Rydberg blockade on a 16-site patch of the square lattice, at detuning Δ = 1

16 atoms sit on a square grid of spacing 1 (dots are empty):
  1  2  3  4  5
  .  6  7  8  .
  .  9 10 11  .
 12 13 14 15 16
A radius of 1.2 blockades 21 pairs: 1–2, 2–3, 2–6, 3–4, 3–7, 4–5, 4–8, 6–7, 6–9, 7–8, 7–10, 8–11, 9–10, 9–13, 10–11, 10–14, 11–15, 12–13, 13–14, 14–15, 15–16. No such pair may be doubly excited. In units of half the Rabi frequency, H = −Σ σˣᵢ − Δk on the allowed configurations, where k counts excited atoms and Δ = 1. Bound the lowest energy E₀.

Bounds, including those on Hψ/ψ, ⟨k⟩ and the cliques' levels, are rounded outwards (lower ones down, upper ones up). Widths come from the printed bounds.

Keeping the blockade only inside the cliques {1,2}, {3,7}, {4,5}, {6,9}, {8,11}, {10,14}, {12,13}, {15,16} enlarges the space, which can only lower the energy. Each clique is then a superatom whose drive grows as √size, with lowest level −(1 + √(1 + 4×2))/2 = −2, so E₀ ≥ −8×2 = −16.

Off-diagonal elements are ≤ 0, so E₀ ≥ min Hψ/ψ for any ψ > 0 (Barta). The N(k) configurations with k excitations leave at most F(k) atoms free to be excited. Take ψ = 1ᵏ. Then Hψ/ψ (last column) is lowest for an excited set that leaves the most free:
k | N | such a set | its free atoms | F | −k − k − F ≥
0 | 1 | {} | {1…16} | 16 | −16
1 | 16 | {1} | {3…16} | 14 | −16
2 | 99 | {1,5} | {3,6…16} | 12 | −16
3 | 308 | {1,3,5} | {6,8…16} | 10 | −16
4 | 526 | {1,3,5,6} | {8,10…16} | 8 | −16
5 | 508 | {1,3,5,6,8} | {10,12…16} | 6 | −16
6 | 279 | {1,3,5,6,8,10} | {12,13,15,16} | 4 | −16
7 | 86 | {1,3,5,6,8,10,12} | {15,16} | 2 | −16
8 | 12 | {1,3,5,6,8,10,12,15} | {} | 0 | −16
So this ψ gives E₀ ≥ −16.00. From above, ψ = 1.3ᵏ weights the rows by N×1.69ᵏ ≈ 1, 27.0, 283, 1487, 4291, 7003, 6500, 3386, 798. The unrounded weights give ⟨k⟩ ≥ 5.313, so E₀ ≤ −(1 + 2/1.3)⟨k⟩ ≤ −13.48.

Now let ψ be any function of k. Barta gives E₀ ≥ −16 if every ratio r(k) = ψ(k+1)/ψ(k) has F(k)r(k) ≤ 16 − k − k/r(k−1). Rounding each down:
  r(0) = 16/16 → 1
  r(1) = (16 − 1 − 1/1)/14 → 1
  r(2) = (16 − 2 − 2/1)/12 → 1
  r(3) = (16 − 3 − 3/1)/10 → 1
  r(4) = (16 − 4 − 4/1)/8 → 1
  r(5) = (16 − 5 − 5/1)/6 → 1
  r(6) = (16 − 6 − 6/1)/4 → 1
  r(7) = (16 − 7 − 7/1)/2 → 1
and finally 16 − 8 − 8/1 ≈ 0 ≥ 0. This is a tridiagonal eigenproblem with squared off-diagonals (k+1)F(k) = 16, 28, 36, 40, 40, 36, 28, 16. Rayleigh's upper bound replaces F(k) by its mean (k+1)N(k+1)/N(k), giving 16, 2²×99/16 ≈ 24.8, 3²×308/99 ≈ 28.0, 4²×526/308 ≈ 27.3, 5²×508/526 ≈ 24.1, 6²×279/508 ≈ 19.8, 7²×86/279 ≈ 15.1, 8²×12/86 ≈ 8.93.

Barta's and Rayleigh's bounds, each optimized separately, with parameters counted after symmetry and widths relative to the 6.1275 that driving provably gains below −8:
  ψ(k), from the two tridiagonal eigenvalues (8 parameters): [−16.0000, −13.5289], 40%
  a factor per excited atom (5 parameters): [−16.0000, −14.0042], 33%
  × a function of k (12 parameters): [−15.4968, −14.0082], 24%
  × a factor per free atom (16 parameters): [−14.6352, −14.1033], 8.7%
  × pair factors at distance 2 in the blockade graph (25 parameters): [−14.4609, −14.1091], 5.7%
  eigenvector (all 1835 configurations): [−14.1276, −14.1275]

Elsewhere ψ(k) gives [−3.60, −3.37] at Δ = −4, [−11.32, −9.34] at Δ = 0, [−21.86, −19.61] at Δ = 2 and [−160.80, −160.44] at Δ = 20. For large Δ the ends approach −8Δ − 16/Δ and −8Δ − 8.93/Δ.